Anharmonic zero-point energy of AsF₂⁻

In dimensionless normal coordinates q ∈ ℝ³, without rotational and Coriolis terms, model AsF₂⁻ by H = Σωᵢ(pᵢ² + qᵢ²)/2 + V₃ + V₄ + 0.005Σqᵢ⁶, with pᵢ = −i∂ᵢ. In cm⁻¹, ω₁ = 549 (As–F stretch), ω₂ = 507 (As–F stretch) and ω₃ = 221 (bend), and

V₃ = −21q₁³ − 9.2q₁²q₃ − 68q₁q₂² − 7.9q₃³,
V₄ = 1.1q₁⁴ + 7.7q₁²q₂² − 1.1q₁²q₃² + 1.4q₂⁴ − 2.4q₂²q₃² + 0.58q₃⁴.

These are the leading terms, rounded, of a fit to B3LYP/def2-TZVPPD gradients, and the sextic wall is added by hand. Bound the lowest eigenvalue E. All claims are about this model, not about experiment.

Bounds, including any figure marked "at least", are rounded outwards (lower ones down, upper ones up), and the threshold for t is rounded up. Widths and percentages come from the printed numbers.

The wall is needed. Without it, the potential along q = t(0, 1, 1) is 364t² − 7.9t³ − 0.42t⁴, negative beyond t = 21.6, so a wave packet moved out there has arbitrarily low energy.

The harmonic ground state has energy 638.5, plus ¾(1.1 + 1.4 + 0.58) + ¼(7.7 − 1.1 − 2.4) = 3.36 from V₄ and 0.028125 from the wall. So E ≤ 641.888125. At second order, V₃'s mean slopes lower this by 65.5²/1098 + 16.45²/442 = 4.520, and its three-quantum states by 1.027 (0.740 from q₁q₂²). The result, 636.341, is no bound.

For polynomials Wᵢ(q), ‖(∂ᵢ + Wᵢ)ψ‖² ≥ 0 says that pᵢ² ≥ ∂ᵢWᵢ − Wᵢ². So E ≥ L if the potential plus Σωᵢ(∂ᵢWᵢ − Wᵢ²)/2 − L is a sum of squares. A semidefinite program finds W and Gram matrices of sizes 13 and 7, which are then made exact and checked. The slack is the distance from L to the best upper bound, 636.424, relative to the 5.46 by which the harmonic state lies above that.

terms in Wᵢ | coefficients | L | slack | time
linear | 7 | 462.2 | 3190% | 100 ms
linear, and qᵢ², qᵢ³ | 12 | 577.9 | 1070% | 100 ms
any quadratic (without qᵢ³) | 17 | 629.2 | 132% | 100 ms
cubic in qᵢ and one other mode | 30 | 635.51 | 17% | 100 ms
any cubic | 33 | 635.51 | 17% | 100 ms

Ritz's method gives E ≤ 637.42 with up to 2 quanta (10 states), 636.428 with up to 4 quanta (35 states) and 636.424 with up to 6 quanta (84 states). Up to 14 quanta change none of these digits.

The last certificate's largest terms are

W₁ ≈ 0.999q₁ − 0.079 − 0.041q₂² − 0.038q₁² − 0.009q₁q₃
W₂ ≈ q₂ − 0.088q₁q₂ + 0.006q₂q₃ − 0.003q₂q₃² + 0.002q₁²q₂
W₃ ≈ 0.997q₃ − 0.04 − 0.036q₃² − 0.021q₁² − 0.015q₂²

To first order, −68q₁q₂² calls for 2·(−68)/1563 = −0.087 as the coefficient of q₁q₂ in W₂; the optimum has −0.088. The dual program is a relaxation: it minimizes the energy over moments of q that obey just these inequalities. The next table gives the fall in L when one Wᵢ alone is kept linear, and uncertified moments for linear W / cubic W / the best Ritz state.

mode | loss | ⟨q⟩ | ⟨q²⟩ | ⟨q⁴⟩
1 (549) | 45 | 0.052 / 0.120 / 0.119 | 0.673 / 0.520 / 0.519 | 17.84 / 0.62 / 0.82
2 (507) | 40 | 0 | 0.719 / 0.506 / 0.505 | 32.29 / 0.55 / 0.77
3 (221) | 11 | 0.080 / 0.076 / 0.076 | 0.891 / 0.511 / 0.511 | 64.00 / 0.75 / 0.79

Of the first row's slack, the second row (one-mode terms) removes 66%, and the fourth (those and pairs of modes) 99.48%. For this model of AsF₂⁻, 635.51 ≤ E ≤ 636.424, a width of 0.14% of E. The harmonic value 638.5 is too high by at least 2.0, and the second-order one is not excluded. With the wall raised from 0.005, the same methods give [635.91, 636.49] (width 0.58) at 0.015 and [636.33, 636.70] (width 0.37) at 0.05.

Gaps and ratios use the printed bounds unless stated. Intermediate decimals and uncertified values are each rounded from full precision, but the second-order result uses the printed terms. The final lower bound is the row 'any cubic', and needs its whole certificate, not just the terms printed.